Bose–Hubbard model on the triangular bilayer at filling 1

Each site of the infinite triangular bilayer (one layer directly above the other) holds any number of bosons, n = b†b. A site has 6 in-plane bonds and 1 interlayer bond.
H = −Σ_in-plane K_ij − 3 Σ_interlayer K_ij + Σ u_i, with K_ij = b_i†b_j + h.c. and u = 20n(n − 1).
Bound e, the lowest energy per site at mean density ⟨n⟩ = 1.

Bounds and percentage ranges are rounded outwards (lower ends down, upper ends up). Gaps and other percentages come from the printed numbers.

Anderson's bound writes H as a sum of overlapping cluster Hamiltonians h, each at least its lowest level. A chemical potential handles the density: replacing u by v = u − 2.1n shifts e by −2.1. Each h conserves N = Σ n, so small N can be diagonalized (levels at or near the minimum are rounded down, to certified floors). For the tail of large N, h is bounded by a sum of one-site floors, since ±K_ij ≤ n_i + n_j.
An in-plane bond has h = −K₁₂ + (1/9)(v₁ + v₂). On |1, 1⟩, |2, 0⟩ (symmetrized) it is [−7/15, −2; −2, 179/45]. For N = 0…2 the lowest levels are 0, −1.2334, −1.2342. For whole n the floor is (20/9)n² − (311/90)n ≥ 3n − 127/30 on each end, so h ≥ 3N − 127/15, which is at least 0.5333 from N = 3 on.
An interlayer bond has 3 times the h of an in-plane bond.
So e ≥ 2.1 + 3 × (−1.2342) + 1/2 × (−3.7026) ≥ −3.454.

For the star of bonds around a site, let h be 0.65u − 10.58n at the centre, plus the mean of 0.21u − 1.55n − 3K over its 6 in-plane neighbours, plus 0.14u − 1.7n − 1.5K for its interlayer neighbour. For N = 0…11 the lowest levels are 0, −10.963, −13.048, −13.7, −14.237, −14.665, −14.981, −15.169, −15.1873, −14.702, −13.992, −13.102, and none is below −12.042 from there to N = 15. For whole n the floor is 13n² − 28.08n ≥ 2n − 17.08 on the centre, 0.7n² − (35/24)n ≥ 2n − 247/60 on each of 6 tips and 2.8n² − 6n ≥ 2n − 5.2 on one tip, so h ≥ 2N − 46.98, which is at least −14.98 from N = 16 on. The stars add up to H with u replaced by u − 13.83n, so e ≥ 13.83 − 15.1873 ≥ −1.358.

Trial states bound e from above. The best Gutzwiller product of one-site states that was found has probabilities P(0), P(1), … ≈ 0.068, 0.864, 0.067, 0.001, <0.001, … with |⟨b⟩| = 0.59. From its unrounded amplitudes, on-site energy 2.7483 and hopping −3.173 give e ≤ −0.424. Products of clusters of 2 sites, holding all the interlayer bonds, give −0.653. Those of 4 sites, holding 1/6 of the in-plane bonds and all the interlayer bonds, give −0.683. A pair gas starts from n = 1 everywhere, with energy 0. Exciting a bond to (|2, 0⟩ + |0, 2⟩)/√2 costs Δ = 40, with matrix element τ = 2 and 6 on in-plane and interlayer bonds. Let ψ be the square root of a distribution that excites disjoint bonds with weight y² each, y = 0.047 and 0.14. As ψ ≥ 0 and no off-diagonal element of H is positive, other hops can be dropped, and a bond that is excited with probability w adds at most w(Δ − 2τ/y). The monomer–dimer recursion gives w ≥ 0.002077 and 0.01874. With 3 and 1/2 bonds per site that adds at most −0.709, so e ≤ −0.709.

In the table, a cluster's bonds first have equal weights within a class, each with its share of its ends. Then each u, n and bond gets its own weight. The chemical potential is optimized for every entry. Sectors up to the listed N (lower for a row's smaller clusters) are certified one by one, on symmetric states, which hold the lowest level by Perron–Frobenius. A star's rim is the bonds among its tips. Gaps from the reweighted bounds to −0.709 are relative to T = 1.33, the size of the retained hopping energy in the pair gas.
clusters | sites | N ≤ | states in the largest sector | e ≥ (equal) | e ≥ (reweighted) | gap | seconds
bonds | 2, 2 | 24 | 13 | −3.454 | −3.454 | 206% | 0.2
triangles + interlayer bonds | 3, 2 | 6 | 7 | −2.792 | −2.792 | 157% | 0.08
two triangles on one bond + interlayer bonds | 4, 2 | 8 | 55 | −2.520 | −2.477 | 133% | 0.2
stars | 8 | 17 | 3409 | −1.467 | −1.357 | 49% | 3
stars with their rims | 8 | 17 | 31285 | −1.702 | −1.357 | 49% | 20

Once averaged over the lattice's symmetries, a state has the same ⟨n⟩, ⟨u⟩ and ⟨K⟩ throughout each class, and reweighting exploits that. The optimum of the equally weighted stars has these uncertified averages:
part | averages | its best share of the class's u or K
α: 1 site of degree 7 | ⟨n⟩ = 1.00, ⟨u⟩ = 2.56 | 0.66
β: 6 sites of degree 1 | ⟨n⟩ = 1.00, ⟨u⟩ = 1.18 | 0.21
γ: 1 site of degree 1 | ⟨n⟩ = 1.01, ⟨u⟩ = 2.05 | 0.13
6 in-plane bonds α–β | ⟨K⟩ = 0.66 | 1.00
1 interlayer bond α–γ | ⟨K⟩ = 1.00 | 1.00
After reweighting, ⟨u⟩ = 2.23 on sites, ⟨K⟩ = 0.72 on in-plane bonds and ⟨K⟩ = 0.95 on interlayer bonds. Leaving the weights of n or of u unoptimized gives −1.390 or −1.466. With all weights free, also making equivalent sites agree on every P(n) up to n = 4 adds nothing visible. At the reweighted optimum (−1.357) the 8-site cluster has N = 8. Thus −1.357 ≤ e ≤ −0.709, and the Gutzwiller bound is too high by 21% to 71% of T.

With the hopping scaled by s, using reweighted stars:
s | e ≥ | Gutzwiller e ≤ | its largest |⟨b⟩|
1/4 | −0.053 | 0.000 | 0
1/2 | −0.243 | 0.000 | 0
3/4 | −0.644 | 0.000 | 0
5/4 | −2.433 | −1.448 | 0.73
3/2 | −3.810 | −2.790 | 0.80
2 | −7.104 | −5.996 | 0.87
As e is concave in s, the true hopping energy at s = 1 is at least (−3.81 + 0.709)/0.5 = −6.202 and at most (−0.709 + 0.243)/0.5 = −0.932.